The ground-state spin of Mn₄Cu₄ as an 8-site fragment of the face-centred cubic lattice

Sites 1, 5, 7, 8 are Mn²⁺ (s = 5/2); sites 2, 3, 4, 6 are Cu²⁺ (s = 1/2). H = Σ J Sᵢ·Sⱼ over 14 bonds (model values, cm⁻¹):
J = 100 on 2–3, 2–6, 3–4, 3–6, 4–6
J = 20 on 1–4, 3–7, 4–5, 4–7, 4–8, 6–7
J = 3 on 5–7, 5–8, 7–8
Without diagonalizing, which total spin from 0 to 12 has the least energy E(S)? M is the total Sᶻ.

Bounds are rounded outwards (lower ones down, upper ones up). Differences and the percentage come from the printed bounds.

Lieb–Mattis fails on the loop 2–3–6–2, with its 3 antiferromagnetic bonds. A best collinear state turns 2, 4, 7 down and frustrates 3–6, 4–7, 5–8, for an energy −331.25 + 2×68.75 = −193.75 and |M| = 5.

S(A) sums the spins on the sites A, and a ⊗ b → c gives the sizes of two spins and of their sum. In a coupled state Sᵢ acts as gᵢS(A) (projection theorem), with g = 1 at first. Joining A to B adds the energy K times the product S(A)·S(B), where K = Σ J gᵢgⱼ over the bonds between them:
  Align S(1,5,8) to 15/2: g = 1/3, inner bonds 3×6.25 = 18.75.
  Align S(3,6) to 1: g = 1/2, inner bonds 100×0.25 = 25.
  Align S(4,7) to 3: g = 1/6 for s = 1/2 and 5/6 for s = 5/2, inner bonds 20×1.25 = 25.
  S₂ with S(3,6), 1/2 ⊗ 1 → 1/2: product (0.75 − 0.75 − 2)/2 = −1, K = 2×100×(1/2) = 100, energy −100; g scales by (0.75 − 1)/0.75 = −1/3 and 4/3.
  S(2,3,6) with S(4,7), 1/2 ⊗ 3 → 5/2: product (8.75 − 0.75 − 12)/2 = −2, K = 2×100×(1/6)×(2/3) + 2×20×(2/3)×(5/6) = 400/9, energy −800/9; g scales by (0.75 − 2)/8.75 = −1/7 and 8/7.
  S(1,5,8) with S(2,3,4,6,7), 15/2 ⊗ 5/2 → 5: product (30 − 63.75 − 8.75)/2 = −21.25, K = 3×20×(4/21)×(1/3) + 2×3×(1/3)×(20/21) = 40/7, energy −850/7.
So min E ≤ 18.75 + 2×25 − 100 − 800/9 − 850/7 < −241.56, with S = 5. A matrix-product state certifies E(5) ≤ −261.78. Any sector with a lower bound above that is out.

Split H − 120M into solvable pieces, whose minima add up to a lower bound. M′ is a piece's own M:
  60 S₂·S₃ − 60M′ is least at 1/2 ⊗ 1/2 → 0: 60×(−3/4) − 60×0 = −45; likewise S₂·S₆
  (15/2) S₄·S(1,5,8) − 60M′ is least at 1/2 ⊗ 15/2 → 7: (15/2)×(−17/4) − 60×7 = −3615/8
  (25/2) S₄·S(1,3,5,6,8) is least at 1/2 ⊗ 17/2 → 8: (25/2)×(−19/4) = −475/8
  (105/8) S(2,3,6)² is least at spin 1/2: (105/8)×(3/4) = 315/32
  (215/8) S(3,4,6)² is least at spin 1/2: (215/8)×(3/4) = 645/32
  (3/2) S(5,7,8)² − (45/2)M′ is least at spin 13/2: (3/2)×(195/4) − (45/2)×(13/2) = −585/8
  10 S(3,4,6,7)² − 60M′ is least at spin 2: 10×6 − 60×2 = −60
  (55/4) S(2,4)·S(3,6) is least at 1 ⊗ 1 → 0: (55/4)×(−2) = −55/2
Bonds in several pieces get their full J: 25/2 + 15/2 = 20 on 1–4, 4–5; 60 + 105/4 + 55/4 = 100 on 2–3; 215/4 + 20 + 55/4 + 25/2 = 100 on 3–4; 215/4 + 105/4 + 20 = 100 on 3–6 (and bonds equivalent by symmetry). The pieces' fields total 60 on 1; 2×60 = 120 on 2, 3, 4, 6; 60 + 45/2 = 165/2 on 5, 7, 8. The field missing on single spins costs at most 60×(5/2) + 3×(75/2)×(5/2) = 1725/4. Subtract the squares' s(s+1) terms, 1915/8. The sum is −2×45 − 3615/8 − 475/8 + 315/32 + 645/32 − 585/8 − 60 − 55/2 − 1725/4 − 1915/8 = −2805/2, so at M = S, E(S) ≥ −2805/2 + 120S. That reaches −261.78 at S ≈ 9.51, and excludes S ≥ 10.

A moment bound minimizes ⟨H⟩ requiring only ⟨O†O⟩ ≥ 0 for spin polynomials O of a given degree (at degree 3, scalars and vectors on connected sites), and that S² acts as S(S+1) in the moments used. Optimality adds two facts about a sector's lowest state: ⟨[H, Sᵢ·Sⱼ×Sₖ]⟩ = 0, and ⟨[O, [H, O]]⟩ ≥ 0 for O = Σ c Sᵢ·Sⱼ. Certified bounds on E(S) (costs are for S = 5), with a dash where one wasn't run:
S | multiplets | degree 1 (17 moments, <0.1 s) ≥ | degree 2 (148, <0.1 s) ≥ | + optimality (148, 0.2 s) ≥ | + degree 3 (390, 0.5 s) ≥ | trial ≤
0 | 78 | −354.15 | −225.51 | – | – | –
1 | 216 | −387.77 | −239.33 | – | – | –
2 | 312 | −408.89 | −250.02 | – | – | –
3 | 360 | −426.47 | −257.35 | – | – | –
4 | 360 | −440.87 | −261.48 | −260.91 | −260.56 | −260.55
5 | 316 | −452.20 | −262.65 | −262.13 | −261.79 | −261.78
6 | 244 | −447.66 | −251.97 | −250.73 | −249.76 | −249.74
7 | 168 | −429.42 | −237.41 | – | – | –
8 | 104 | −406.50 | −218.81 | – | – | –
9 | 56 | −377.57 | −194.73 | – | – | –
The spins not listed are already excluded.

Degree 1 removes none; degree 2 removes S = 0 to 4 and 6 to 9. E(5) is enclosed to 0.01 cm⁻¹ (0.0038% of 261.78). So the ground state has S = 5, as the collinear state suggests. The lowest level of another spin lies between −260.56 + 261.78 = 1.22 and −260.55 + 261.79 = 1.24 cm⁻¹ higher.

Uncertified mean ⟨Sᶻᵢ⟩ at M = S = 5 in the last relaxation (trial state in brackets): 2.46 (2.46) on {1}, −0.28 (−0.28) on {2}, 0.31 (0.31) on {3,6}, −0.36 (−0.36) on {4}, 2.27 (2.27) on {5,8}, −1.97 (−1.97) on {7}. Over all sites they add up to M, apart from rounding.